Delsarte–Yudin and Cohn–Woo three-point bounds for 31 particles on the sphere S⁴ with the long-range repulsion −r

N = 31 classical particles lie on the unit sphere in ℝ⁵, and r is the chord between two. The energy E sums −r over all 465 pairs, and E₀ is its minimum.

Bounds are rounded outwards (lower ones down, upper ones up). The percentages that pairs and triples leave or close come from the printed bounds.

With t = x·y = 1 − r²/2, a pair has f(t) = −(2 − 2t)^(1/2). The zonal polynomials of S⁴ are P₁ = t, P₂ = (5t² − 1)/4, P₃ = (7t³ − 3t)/4, P₄ = (21t⁴ − 14t² + 1)/8, P₅ = (33t⁵ − 30t³ + 5t)/8, P₆ = (429t⁶ − 495t⁴ + 135t² − 5)/64, … By the addition theorem, each structure factor S_k = 1 + (2/31) Σ_pairs P_k(t) is a sum of squares. For h = Σ c_k P_k,
E = 480.5 c₀ − 15.5 h(1) + Σ_pairs (f − h) + 15.5 Σ_(k≥1) c_k S_k,
so E₀ ≥ 480.5 c₀ − 15.5 h(1) if h ≤ f and c₁, c₂, … ≥ 0.

Where should h touch f? The uniform moments are ⟨t^j⟩ = 0, 1/5, 0, 3/35, 0, 1/21, … If S₁ to S_m vanished, a particle's 30 partners would have Σ t^j = 31⟨t^j⟩ − 1 = −1, 26/5, −1, 58/35, −1, 10/21, … up to j = m. Rule m, the Gauss or Radau quadrature for these sums, puts w partners at each root t of a polynomial. As f's derivatives are nonnegative, its Hermite interpolant there is an h ≤ f. Each has c_k ≥ 0, and proves E₀ ≥ 15.5 Σ w f. The last column is the rule's own 1 + Σ w P_(m+1)(t), which no real configuration can make negative. All entries are calculated from the unrounded t and w.
m | polynomial | t (w) | f(t) | lower bound | S_(m+1)
1 | 30t + 1 | −1/30 (30) | −1.438 | −668.5 | −6.5
2 | (t + 1)(145t − 21) | −1 (4.67), 0.145 (25.33) | −2.000, −1.308 | −658.22 | −6.3
3 | 125t² + 20t − 21 | −0.498 (13.32), 0.338 (16.68) | −1.731, −1.151 | −654.926 | −1.6
4 | (t + 1)(147t² − 2t − 21) | −1 (1.07), −0.371 (14.64), 0.385 (14.29) | −2.000, −1.656, −1.109 | −654.5870 | −0.20
5 | 77t³ + 70t² − 13t − 10 | −0.942 (1.41), −0.355 (14.49), 0.388 (14.1) | −1.971, −1.646, −1.106 | −654.5748 | 3.9
At m = 6, the rule has a root outside (−1, 1). Rule 5 has S₇ = 0.93, S₈ = −0.33, S₉ = 0.74, S₁₀ = 1.4, S₁₁ = 1.1. Imposing S_k ≥ 0 up to k = 20 gives −654.5743.

For an explicit h of degree 5, round the nodes to −0.9, −0.9, −0.4, −0.4, 0.4, 0.4 (doubled where h is tangent). Calculated unrounded and shown to 6 decimals, f's divided differences are
order 0: −1.949359, −1.949359, −1.67332, −1.67332, −1.095445, −1.095445
order 1: 0.512989, 0.552078, 0.597614, 0.722344, 0.912871
order 2: 0.078177, 0.091073, 0.155912, 0.238159
order 3: 0.025793, 0.049876, 0.102809
order 4: 0.018525, 0.040718
order 5: 0.017071
h = −1.949359 + 0.512989(t + 0.9) + 0.078177(t + 0.9)² + 0.025793(t + 0.9)²(t + 0.4) + 0.018525(t + 0.9)²(t + 0.4)² + 0.017071(t + 0.9)²(t + 0.4)²(t − 0.4)
= −1.414473 + 0.706331t + 0.179089t² + 0.097346t³ + 0.056082t⁴ + 0.017071t⁵
= −1.373848 + 0.752116 P₁ + 0.173182 P₂ + 0.064495 P₃ + 0.021365 P₄ + 0.004139 P₅.
Here f − h = (t + 0.9)²(t + 0.4)²(t − 0.4)² f⁽⁶⁾(ξ)/720 ≥ 0, h(1) = −0.35855 and E₀ ≥ −654.577.

Could real particles follow rule 5? Call its shells A, B, C. The polynomials ℓ_a = Σ ℓ_ak P_k that are 1 on shell a and 0 on the others are 0.0796 − 0.0421 P₁ + 1.0252 P₂, 0.3797 − 1.2699 P₁ − 1.8343 P₂, 0.5407 + 1.312 P₁ + 0.8091 P₂. Sums of their products would be uniform averages, so a pair in shell c, at t, would carry 31 Σ ℓ_ak ℓ_bk P_k(t)/n_k − ℓ_a(1)δ_bc − ℓ_b(1)δ_ac triangles with the other sides a and b, where n_k = 1, 5, 14 counts harmonics. The table uses the unrounded t and ℓ, and takes each triangle on one of its sides.
ab on c | Gram determinant | count
AA on A | −3.333 | 0.06
AB on A | −1.531 | −0.228
AC on A | −0.236 | 0.573
BB on A | −0.377 | 1.451
BC on A | 0.096 | 13.271
CC on A | −0.472 | 0.256
BB on B | 0.532 | 5.678
BC on B | 0.695 | 7.675
CC on B | 0.466 | 5.139
CC on C | 0.665 | 7.793
The count is negative for AB on A. The count is positive, although a negative determinant forbids the triangle, for AA on A, AC on A, BB on A and CC on A.

For three distinct particles x, y, z let u = x·y, v = x·z, p = y·z − uv and q = (1 − u²)(1 − v²). The zonal polynomials of the azimuths about x become Q₀ = 1, Q₁ = p, Q₂ = (4p² − q)/3, Q₃ = 2p³ − pq, Q₄ = (16p⁴ − 12p²q + q²)/5, Q₅ = (16p⁵ − 16p³q + 3pq²)/3, … Averaged over triples, M_k[i, j] = 29⟨u^i v^j Q_k⟩ + ⟨u^(i+j) (1 − u²)^k⟩ is positive semidefinite, by the same addition theorem, and the Gram determinant requires q ≥ p². A semidefinite program adds this up to total degree D, and interval arithmetic verifies its bound.
D | moments | nearest shells t (w) with w > 0.06, uncertified | lower bound | seconds
10 | 66 | −1 (0.8), −0.92 (0.2), −0.4 (12.3), −0.16 (2.8), 0.39 (13.8) | −654.5695 | 0.5
12 | 101 | …, −0.43 (7.5), −0.31 (6.9), 0.05 (0.7), 0.36 (7.6), 0.42 (6.3) | −654.5653 | 1.5
14 | 146 | …, −0.49 (2.1), −0.36 (11.8), −0.08 (0.9), 0.3 (2.7), 0.4 (11.3) | −654.5636 | 4.6
16 | 203 | …, −0.4 (11.7), −0.22 (2), 0.02 (1.3), 0.33 (4), 0.41 (9.6) | −654.5567 | 31

The best of 1000 numerical descents has, numerically, 7 kinds of site, with t from −0.999 to 0.498. Its verified energy gives −654.5567 ≤ E₀ ≤ −654.5199. Random positions average −637.71, so the correlation energy (the amount that the upper bound saves) is 16.81. Pairs alone leave 0.32% of the correlation energy. Triples close 8.8% of that at D = 10, 16.5% at D = 12, 19.7% at D = 14 and 32.4% at D = 16, leaving 0.22%.

At D = 14 the gain over pairs (uncertified) falls to 92% without M₀, 34% without M₁, 53% without M₂, 62% without M₃ and 94% without M₄. It stays above 95% without any one of q ≥ p² and M₅. These tests don't cover the other constraints. At D = 16, S₁ to S₉ are 0, 0, 0, 0.0018, 0.093, 4.0, 0.13, 0.81, 0.016 in the relaxed optimum (where 0 means under 10⁻⁴) and 1.0×10⁻⁹, 4.8×10⁻⁶, 0.011, 0.050, 0.12, 3.9, 0.17, 0.82, 0.13 in the trial. On the trial, the certificate's slack comes from M₂ (33%), penalized triangles (24%), M₃ (15%), M₇ (13%), M₀ (9%) and smaller terms (6%). No pair's slack can exceed the gap, so interval bounds on it show that a ground state has every r ≥ 0.19.